Sharing out the kinetic energy in Li₃H⁹⁺ as a piece of the diamond lattice

Nuclei 1–4, of charges 3, 3, 1, 3, are fixed at (0,0,0), (0,2,2), (1,1,1) and (2,0,2), in units of 0.6/√3. An electron in ℝ³, at distances r₁, …, r₄ from them, has H = −½Δ − 3/r₁ − 3/r₂ − 1/r₃ − 3/r₄ in atomic units. How well do fragments of fewer than 4 nuclei bound its ground energy E from below?

Bounds are rounded outwards (lower ones down, upper ones up). Gaps, and the percentages of them closed, come from the printed bounds.

The point group C₃v makes the sites within {1,2,4} equivalent. The distances are
site | to 1 | to 2 | to 3 | to 4
1 | 0 | 0.980 | 0.6 | 0.980
3 | 0.6 | 0.6 | 0 | 0.6

If H is an average of Hamiltonians with charges on fewer sites, E is at least the average of their ground energies, since H's ground state is a trial state for each of these fragments. If each fragment's weight is shared among its images under C₃v, it's enough to match the total charges 9 on {1,2,4} and 1 on {3}. Single atoms do best with charge 10 each and the weights 9/10 and 1/10, which gives E ≥ −50. For more sites, a search with linear programs picks weights, and charges in steps of 0.5. Pairs are certified in spheroidal coordinates, larger fragments by Birman–Schwinger.

With nearest-neighbour pairs:
−½Δ − 9/r₁ − 1/r₃ (sites 0.6 apart) ≥ −42.17, weight 1
Its images average to H, so E ≥ −42.17.

With all pairs:
−½Δ − 5/r₁ − 5/r₂ (sites 0.980 apart) ≥ −18.26, weight 7/10
−½Δ − 5.5/r₁ − 5.5/r₂ ≥ −21.31, weight 1/10
−½Δ − 4.5/r₁ − 5/r₃ (sites 0.6 apart) ≥ −21.23, weight 1/5
The charges add up: (7/10)(10) + (1/10)(11) + (1/5)(4.5) = 9 on {1,2,4}; (1/5)(5) = 1 on {3}. So E ≥ −(7/10)(18.26) − (1/10)(21.31) − (1/5)(21.23) ≥ −19.16.

With triples:
−½Δ − 3/r₁ − 3/r₂ − 3/r₃ (sites 0.980, 0.6, 0.6 apart) ≥ −15.07, weight 1/3
−½Δ − 3.5/r₁ − 3.5/r₂ − 3.5/r₄ (sites 0.980, 0.980, 0.980 apart) ≥ −14.87, weight 2/3
The charges add up: (1/3)(6) + (2/3)(10.5) = 9 on {1,2,4}; (1/3)(3) = 1 on {3}. So E ≥ −(1/3)(15.07) − (2/3)(14.87) ≥ −14.94.

All 4 nuclei together, with 16 Sturmian shells each, give −14.208 ≤ E ≤ −14.194 in 2.3 s. Gaps are measured from −14.194.
fragments | site sets tried | lower | gap/(−E) | previous gap closed | added time
atoms | 2 | −50 | 252% | – | –
nearest-neighbour pairs | 1 | −42.17 | 197% | 22% | 0.5 s
all pairs | 2 | −19.16 | 35% | 82% | 0.2 s
triples | 2 | −14.94 | 5.3% | 85% | 4.9 s

By weight, the chosen pairs are 0.904 apart, against 0.790 over all 6 pairs. Searching again without one pair and its equivalents takes −19.16 to −42.17 for {1,2} and −20.19 for {1,3}. The pair bound lets each fragment choose its own state, with these uncertified moments:
state | ⟨−½Δ⟩ | ⟨1/r⟩ at 1,2,4 | ⟨1/r⟩ at 3
{1,2}, charges 5, 5 | 11.0 | 2.93 | –
{1,2}, charges 5.5, 5.5 | 13.5 | 3.17 | –
{1,3}, charges 4.5, 5 | 11.4 | 2.79 | 4.02
all 4 | 4.5 | 1.82 | 2.27
On average they pay 11.3 of kinetic energy for 30.5 of attraction, where the real state pays 4.5 for 18.7.

The nuclei repel by at least 42.55, so the −42.17 from nearest-neighbour pairs, unlike the atoms' bound, puts this geometry above −4.5, the energy of Li²⁺ and 3 distant bare nuclei.